Inner projections for a two-electron quantum dot, with screened Coulomb repulsion

Two electrons in ℝ² have H = ½(p₁² + p₂² + r₁² + r₂²) + V in oscillator units, with V = 100/(4r + r³) at distance r. E is the lowest level with relative angular momentum 5 (a triplet) and an unexcited centre of mass.

Bounds are rounded outwards (lower ones down, upper ones up). Gaps come from the printed numbers.

Write the state as f(r) times the free r⁵ exp(−r²/4). On f, H = 7 + K + V, and means ⟨…⟩ have the weight r¹¹ exp(−r²/2). Here Krᵏ = k rᵏ − k(k + 10) rᵏ⁻², so Kr = −11/r + r and Kr² = −24 + 2r². Its levels are 0, 2, 4, … ⟨Krᵏ⟩ = 0 and ⟨r⟩ = μ = (693/256)√(π/2) ≈ 3.392761 give ⟨r⁻¹⟩ = (1/11)μ, ⟨r²⟩ = 12, ⟨r³⟩ = 13μ, ⟨r⁴⟩ = 168, ⟨r⁵⟩ = 195μ, ⟨r⁶⟩ = 2688 and ⟨r⁷⟩ = 3315μ.

Schwarz's inequality gives V ≥ |g⟩⟨g|/⟨g²/V⟩ for any g. Choosing g = (K − ε)f makes this weaker repulsion solvable: it lifts as many of K's levels above ε as the quadratic form G = ⟨fg⟩ + ⟨g²/V⟩ has negative directions. Try f = 1 + (25/11)r, with Kf = −25/r + (25/11)r and 1/V = (4r + r³)/100:
⟨f²⟩ = ⟨1 + (50/11)r + (625/121)r²⟩ = 1 + (50/11)μ + 7500/121 = 7621/121 + (50/11)μ
⟨f Kf⟩ = ⟨−25/r − 625/11 + (25/11)r + (625/121)r²⟩ = −(25/11)μ − 625/11 + (25/11)μ + 7500/121 = 625/121
⟨(4r + r³)f²⟩ = ⟨4r + (200/11)r² + (2621/121)r³ + (50/11)r⁴ + (625/121)r⁵⟩ = 4μ + 2400/11 + (34073/121)μ + 8400/11 + (121875/121)μ = 10800/11 + (156432/121)μ
⟨(4r + r³)f Kf⟩ = ⟨−100 − (2500/11)r − (175/11)r² − (4375/121)r³ + (25/11)r⁴ + (625/121)r⁵⟩ = 1000/11 + (37500/121)μ
⟨(4r + r³)(Kf)²⟩ = ⟨2500/r + (1875/11)r − (11250/121)r³ + (625/121)r⁵⟩ = (2500/11)μ + (1875/11)μ − (146250/121)μ + (121875/121)μ = (23750/121)μ.
So G ≈ 11.825 − 101.25ε + 53.681ε², negative from 0.125 to 1.761. Hence E − 7 ≥ 1.761.

At ε = 1.783, one level must be lifted:
f = 1 − 2.5r + 4r²
g = 27.5/r − 97.783 + 1.9575r + 0.868r²
⟨fg⟩ ≈ ⟨27.5/r − 166.533 + 356.415r − 395.158r² + 5.66r³ + 3.472r⁴⟩ ≈ −2857.78
⟨g²/V⟩ ≈ ⟨30.25/r − 215.123 + 394.33r − 67.1839r² + 90.055r³ − 3.21488r⁴ − 1.62906r⁵ + 0.0339822r⁶ + 0.00753424r⁷⟩ ≈ 2856.04.
G ≈ −1.74 < 0, so E − 7 ≥ 1.783. Bazley's projection on 1, 2, 4, 8 and 16 of K's eigenfunctions gives 1.733, 1.78372, 1.783884, 1.7839599 and 1.783961146.

Building f from the first n of 1, r, r², …, with Rayleigh–Ritz in the same, encloses E − 7. Gaps are relative to V's shift of this level, about 1.78.
n | lower | upper | gap | time
2 | 1.766 | 1.802 | 2.0% | 30 ms
3 | 1.783886 | 1.783985 | 0.0056% | 9 ms
4 | 1.7839590 | 1.7839624 | 0.00019% | 10 ms
6 | 1.78396081 | 1.78396122 | 2.3×10⁻⁵% | 20 ms
8 | 1.7839611462 | 1.7839611473 | 6.2×10⁻⁸% | 30 ms
So 8.7839611462 ≤ E ≤ 8.7839611473.